Lower bounds from smaller clusters, for charges (+1, +2, −1, −2) of masses (3, 1.5, 1, 1) in a plane

Four point charges move in a continuous plane, with H = Σ pᵢ²/2mᵢ + Σᵢ<ⱼ qᵢqⱼ/rᵢⱼ and ħ = 1. Particles 1 to 4 have charges +1, +2, −1, −2 and masses 3, 1.5, 1, 1. E is the bottom of the spectrum, at zero total momentum. Labels such as 13 name groups of particles. Bound E by splitting H.

Bounds are rounded outwards (lower ones down, upper ones up), with each ν in the sums over pairs rounded down. Gaps, and percentages of them, come from the printed numbers.

If H is split into pieces, E is at least the sum of their ground energies. An attraction −g/r with kinetic energy νk²/2, where the momentum k is conjugate to the separation, has the ground energy −2g²/ν. An isolated pair has ν = 1/mᵢ + 1/mⱼ:
attracting pairs | g | ν | energy alone
13 | 1 | 4/3 | −1.5
14 | 2 | 4/3 | −6
23 | 2 | 5/3 | −4.8
24 | 4 | 5/3 | −19.2

Drop the repulsions (12, 34) and divide each particle's kinetic energy equally among its attractions. Rounded down, the pairs get ν₁₃ = ν₁₄ = 2/3; ν₂₃ = ν₂₄ = 5/6, so E ≥ −2[1/(2/3) + 4/(2/3) + 4/(5/6) + 16/(5/6)] = −63.000. Better, particle 1 gives all to 14; 2 gives all to 24; 3 gives 0.33 to 13 and 0.67 to 23; 4 gives 0.33 to 14 and 0.67 to 24. Then ν₁₃ = 0.33; ν₁₄ = 0.6633; ν₂₃ = 0.67; ν₂₄ = 1.336, and E ≥ −2[1/0.33 + 4/0.6633 + 4/0.67 + 16/1.336] ≥ −54.014.

At zero total momentum p₁ can be eliminated, and any combination Σcₙpₙ with cⱼ − cᵢ = 1 (and c₁ = 0) is conjugate to the separation of i and j. A semidefinite program picks
k₁₃ = 0.334p₂ + p₃ + 0.27p₄, ν₁₃ = 0.582
k₁₄ = 0.666p₂ + 0.437p₃ + p₄, ν₁₄ = 0.915
k₂₃ = −0.312p₂ + 0.688p₃ − 0.146p₄, ν₂₃ = 1.145
k₂₄ = −0.522p₂ − 0.149p₃ + 0.478p₄, ν₂₄ = 1.529
To three decimals, Σνk² is 0.999p₂² + 1.333p₃² + 1.331p₄² + 0.668p₂·p₃ + 0.665p₂·p₄ + 0.666p₃·p₄, and twice the kinetic energy is p₂² + 1.333p₃² + 1.333p₄² + 0.667p₂·p₃ + 0.667p₂·p₄ + 0.667p₃·p₄. Unrounded, the latter minus the former is positive semidefinite. So E ≥ −2[1/0.582 + 4/0.915 + 4/1.145 + 16/1.529] ≥ −40.096.

A triple can also keep part of a repulsion. Each takes a positive part of the kinetic form, which fixes its three ν (rounded here, with their shares of the isolated values; the rest of each is spent in triples that lack that pair). Its energy is at least inf (hφ)/φ for its Hamiltonian h and any φ > 0 (Barta). Here log φ is a polynomial of 255 terms in compactified distances, and Bernstein expansions verify the infimum. With optimized shares:
134: potential −0.65/r₁₃ − 0.18/r₁₄ + 0.24/r₃₄, with ν₁₃ = 0.6558 (49%), ν₁₄ = 0.1645 (12%), ν₃₄ = 0.1798 (9.0%). Its pair 13 alone would have −1.289, and the triple is above −1.3179.
234: potential −1.84/r₂₃ − 1.44/r₂₄ + 1.76/r₃₄, with ν₂₃ = 1.1228 (67%), ν₂₄ = 0.5855 (35%), ν₃₄ = 0.5637 (28%). Its pair 24 alone would have −7.083, and the triple is above −7.5348.
123: potential −0.35/r₁₃ − 0.16/r₂₃ + 0.1/r₁₂, with ν₁₃ = 0.3915 (29%), ν₂₃ = 0.2667 (16%), ν₁₂ = 0.0285 (2.9%). Its pair 13 alone would have −0.6258, and the triple is above −0.8342, by a smaller φ of 71 terms.
124: potential −1.82/r₁₄ − 2.56/r₂₄ + 1.9/r₁₂, with ν₁₄ = 1.041 (78%), ν₂₄ = 1.080 (65%), ν₁₂ = 0.330 (33%). Its pair 24 alone would have −12.14, and the triple is above −12.4898.
So E ≥ −1.3179 − 7.5348 − 0.8342 − 12.4898 ≥ −22.177.

From above, 200 correlated Gaussians give E ≤ −20.921, in ball arithmetic. Relative to that energy:
pieces | E ≥ | gap | seconds
pairs, equal shares | −63.000 | 201% | –
pairs, tuned shares | −54.014 | 158% | –
pairs, mixed momenta | −40.096 | 92% | 0.05
triples | −22.177 | 6.0% | 250
Thus −22.177 ≤ E ≤ −20.921, from the row for triples. Triples close 93% of the gap that pairs leave.

The rest is uncertified. The triples' own trial energies add up to −21.875, so up to about 24% of their gap comes from bounding them, and the rest from the splitting. With the repulsions dropped, the best triples would give about −38.6. In the Gaussian state the repulsion is 4.00 (12) and 3.52 (34), or 39% of the pairs' gap of 19.175. Each triple's mean in that state exceeds its bound. The last column is the loss, relative to |E|, of the best splitting without that triple and its copies.
triple | mean | excess, over all copies | loss without it
134 | −1.1212 | 0.1967 | under 0.5%
234 | −7.0121 | 0.5227 | 20%
123 | −0.6723 | 0.1619 | under 0.5%
124 | −12.1158 | 0.3740 | 34%

The relaxations' optimal ⟨1/r⟩, beside the Gaussian state's:
pairs | coupling | pairs' optimum | triples' optimum | Gaussians
12 | +2 | dropped | 2.4 | 2.00
13 | −1 | 6.87 | 3.7 | 3.00
14 | −2 | 8.74 | 3.6 | 2.51
23 | −2 | 6.99 | 3.1 | 2.08
24 | −4 | 10.5 | 8.8 | 9.30
34 | +2 | dropped | 2.0 | 1.76